Is there a complete gap above band 6 of a hexagonal lattice with plane group p3?

An atom in the infinite continuum has H = −∇² + V with

V = 0.8 [cos x + cos y + cos(x − y)] − 1.5 [sin x − sin y − sin(x − y)] + 0.8 [sin(2x − y) − sin(x − 2y) − sin(x + y)] − 0.8 [sin 2x − sin 2y − sin(2x − 2y)].

The coordinates are the phases bᵢ·r of the cell's reciprocal basis, so ∇² = ∂x² + ∂x∂y + ∂y², with energies in units of ħ²b₁²/2m. Reciprocal vectors G = (h, j) have integer entries, and |G|² = h² + hj + j². Bound Δ = min E₇(k) − max E₆(k), over the whole Brillouin zone of the primitive cell.

Bounds are rounded outwards (lower ones down, upper ones up), and squared distances are rounded up. Percentages and bounds on Δ come from the printed numbers, unless marked “before rounding” or “by slope”.

Term by term V ≥ −(0.8×3 + 1.5×3 + 0.8×3 + 0.8×3) = −11.7, and subdividing the cell proves V ≥ v = −4.51. Treated as separate oscillators (uncertified), the wells give Δ ≈ 0.23.

well at (in units of π) | per primitive cell | V | curvatures κ | quanta √(2κ) | lowest level
(0.30, 0.86) | 3 | −4.51 | 4.53, 5.25 | 3.01, 3.24 | −1.39
(4/3, 2/3) | 1 | 0.62 | 2.81, 2.81 | 2.37, 2.37 | 2.99

Symmetry and time reversal leave 1/6 of the zone, a triangle with corners Γ = (0, 0), K′ = (2/3, −1/3) and K = (1/3, 1/3), where |k|² ≤ 1/3. Plane waves up to a cutoff give upper bounds. On the rest H(k) ≥ d(G) = (|G| − |k|max)² − 4.51. If every d exceeds 1.8, subtracting Σ V|G⟩⟨G|V/(d − 1.8) over them (Schur) gives a lower matrix, whose levels below 1.8 are lower bounds at every k. Where a coarse search puts the edges, the two matrices give:

G² up to | waves | least d | E₆ at M = (1/2, 0) | E₇ at Γ
3 | 13 | (√4 − 0.577)² − 4.51 ≈ −2.5 | ≤ 1.56, no lower bound | ≤ 2.27, no lower bound
4 | 19 | (√7 − 0.577)² − 4.51 ≈ −0.2 | ≤ 0.87, no lower bound | ≤ 1.90, no lower bound
13 | 55 | (√16 − 0.577)² − 4.51 ≈ 7.2 | [0.435, 0.455] | [1.553, 1.571]
27 | 97 | (√28 − 0.577)² − 4.51 ≈ 17.7 | [0.44570, 0.44583] | [1.56349, 1.56356]

With 97 waves, the symmetry points and corners show that Δ ≤ 1.57 − 0.44 = 1.13:

k | levels for V = 0 | lower bands, roughly | E₆ | E₇
Γ | 0, 1 (×6) | −2.5, −1.5, −1.5, 0.1, 0.4 | [0.41, 0.42] | [1.56, 1.57]
M = (1/2, 0) | 1/4 (×2), 3/4 (×2), 7/4 (×4) | −2.5, −1.5, −1.5, 0.1, 0.4 | [0.44, 0.45] | [1.58, 1.59]
K′ | 1/3 (×3), 4/3 (×3), 7/3 (×6) | −2.5, −1.5, −1.5, 0.1, 0.4 | [0.42, 0.43] | [1.69, 1.70]

In between, use that H(k) − |k|² is affine in k. Cut the domain into six cells and freeze the six lowest states of each centre. Their top Ritz value is at least E₆ and convex in k, so the corners prove E₆ ≤ 0.51:

corners | top Ritz value there
Γ, (1/3, −1/6), (1/6, 1/6) | 0.48, 0.49, 0.49
(1/6, 1/6), (1/3, −1/6), (1/3, 1/12) | 0.47, 0.50, 0.47
(1/6, 1/6), (1/3, 1/12), K | 0.47, 0.46, 0.50
(1/3, −1/6), (1/2, 0), (1/3, 1/12) | 0.50, 0.49, 0.47
(1/3, −1/6), K′, (1/2, 0) | 0.50, 0.49, 0.51
(1/3, 1/12), (1/2, 0), K | 0.47, 0.48, 0.49

For E₇, cut the domain afresh, and in each cell add to the lower matrix a large multiple of the projector on the centre's six lowest states. That has rank six, so the least eigenvalue μ is still at most E₇. For any point c, μ − |k − c|² is concave in k, so its least value at the corners bounds the whole cell. With rounded entries this gives E₇ ≥ 1.51:

corners | μ there | c | squared distance to c | least difference
Γ, (1/3, −1/6), (1/6, 1/6) | 1.52, 1.59, 1.61 | (0.03, −0.01) | 0.01, 0.07, 0.08 | 1.51
(1/6, 1/6), (1/3, −1/6), (1/3, 1/12) | 1.62, 1.59, 1.60 | (0.33, −0.06) | 0.05, 0.02, 0.03 | 1.57
(1/6, 1/6), (1/3, 1/12), K | 1.62, 1.60, 1.61 | (0.33, 0.19) | 0.04, 0.02, 0.03 | 1.58
(1/3, −1/6), (1/2, 0), (1/3, 1/12) | 1.60, 1.55, 1.60 | (0.47, −0.03) | 0.06, 0.01, 0.02 | 1.54
(1/3, −1/6), K′, (1/2, 0) | 1.61, 1.62, 1.54 | (0.49, −0.01) | 0.08, 0.08, 0.01 | 1.53
(1/3, 1/12), (1/2, 0), K | 1.60, 1.55, 1.62 | (0.49, 0.03) | 0.02, 0.01, 0.07 | 1.54

Conversely, E₆ ≥ 0.44570 at M = (1/2, 0) and E₇ ≤ 1.56356 at Γ, so Δ ≤ 1.11786. The slack is the distance to that, as a share of its size. Now bisect the worst cell repeatedly, each half keeping its parent's bound if that is better. Here the corner values and distances aren't rounded. For comparison, the last column uses only that √(E + 4.51) has slope at most 1 in k, with at least as many cells.

cells | max E₆ ≤ | min E₇ ≥ | Δ ≥ | slack | time | Δ ≥, by slope
1 + 1 | 0.69 | 1.30 | 0.61 | 45% | 24 ms | −1.95
6 + 6 | 0.51 | 1.52 | 1.01 | 9.6% | 0.2 s | −0.46
24 + 24 | 0.463 | 1.563 | 1.100 | 1.6% | 0.8 s | 0.33
100 + 24 | 0.4469 | 1.5634 | 1.1165 | 0.12% | 1.5 s | 0.72
400 + 24 | 0.44583 | 1.56348 | 1.11765 | 0.019% | 4.5 s | 0.94

So 1.11765 ≤ Δ ≤ 1.11786, and the gap is complete. Before rounding, the cutoff's uncertainty in the two levels behind the upper bound makes up 94% of this interval. Discarding the cells whose bounds rule them out puts the maximum within 0.073 of M = (1/2, 0) and the minimum within 0.037 of Γ, up to symmetry, so the gap is indirect. The oscillator estimate is about 0.21 times the gap.

The same proof at other depths gives:

V scaled by | max E₆ | min E₇ | Δ
0.25 | [1.63, 1.64] | [1.30, 1.31] | [−0.34, −0.32]
0.5 | [1.33, 1.34] | [1.52, 1.53] | [0.18, 0.20]
0.75 | [0.93, 0.94] | [1.63, 1.64] | [0.69, 0.71]
1 | [0.44570, 0.44583] | [1.56348, 1.56356] | [1.11765, 1.11786]

The gap opens between 0.25 and 0.5 times this depth.